Inner projections for two particles in a three-dimensional trap, with inverse-quartic repulsion

Two particles in ℝ³ have H = ½(p₁² + p₂² + r₁² + r₂²) + V in oscillator units, with V = 30/r⁴ at distance r. E is the lowest level with relative angular momentum 1 (as for polarized fermions) and an unexcited centre of mass.

Bounds are rounded outwards (lower ones down, upper ones up). Gaps come from the printed numbers.

Write the state as f(r) times the free r exp(−r²/4). On f, H = 4 + K + V, and means ⟨…⟩ have the weight r⁴ exp(−r²/2). Here Krᵏ = k rᵏ − k(k + 3) rᵏ⁻², so Kr = −4/r + r and Kr² = −10 + 2r². Its levels are 0, 2, 4, … ⟨Krᵏ⟩ = 0 and ⟨r⟩ = μ = (8/3)√(2/π) ≈ 2.127692 give ⟨r⁻¹⟩ = (1/4)μ, ⟨r²⟩ = 5, ⟨r³⟩ = 6μ, ⟨r⁴⟩ = 35, ⟨r⁵⟩ = 48μ, ⟨r⁶⟩ = 315, ⟨r⁷⟩ = 480μ and ⟨r⁸⟩ = 3465.

Schwarz's inequality gives V ≥ |g⟩⟨g|/⟨g²/V⟩ for any g. Choosing g = (K − ε)f makes this weaker repulsion solvable: it lifts as many of K's levels above ε as the quadratic form G = ⟨fg⟩ + ⟨g²/V⟩ has negative directions. Try f = 1, with Kf = 0 and 1/V = r⁴/30:
⟨r⁴f²⟩ = ⟨r⁴⟩ = 35.
So G = (7/6)ε² − ε, negative from 0 to 0.857. Hence E − 4 ≥ 0.857.

At ε = 1.347, one level must be lifted:
f = 1 − 0.8r − 0.19r²
g = 3.2/r + 0.553 + 0.2776r − 0.12407r²
⟨fg⟩ ≈ ⟨3.2/r − 2.007 − 0.7728r − 0.45122r² + 0.046512r³ + 0.0235733r⁴⟩ ≈ −2.78638
⟨g²/V⟩ ≈ ⟨0.3413333r² + 0.1179733r³ + 0.06941497r⁴ − 0.01623408r⁵ − 0.002005322r⁶ − 0.002296122r⁷ + 0.0005131122r⁸⟩ ≈ 2.78553.
G ≈ −0.00085 < 0, so E − 4 ≥ 1.347. Bazley's projection on 1, 2, 4, 8 and 16 of K's eigenfunctions gives 0.857, 1.308, 1.3650, 1.3664 and 1.36912.

Building f from the first n of 1, r, r², …, with Rayleigh–Ritz in the same, encloses E − 4. Gaps are relative to V's shift of this level, about 1.37.
n | lower | upper | gap | time
2 | 1.28 | 1.77 | 36% | 10 ms
3 | 1.347 | 1.383 | 2.6% | 9 ms
4 | 1.3642 | 1.3733 | 0.66% | 10 ms
6 | 1.3690 | 1.3706 | 0.12% | 20 ms
8 | 1.36917 | 1.36947 | 0.022% | 30 ms
12 | 1.369363 | 1.369377 | 0.0010% | 60 ms
16 | 1.3693702 | 1.3693721 | 0.00014% | 0.13 s
24 | 1.369370751 | 1.369370773 | 1.6×10⁻⁶% | 0.23 s
So 5.369370751 ≤ E ≤ 5.369370773.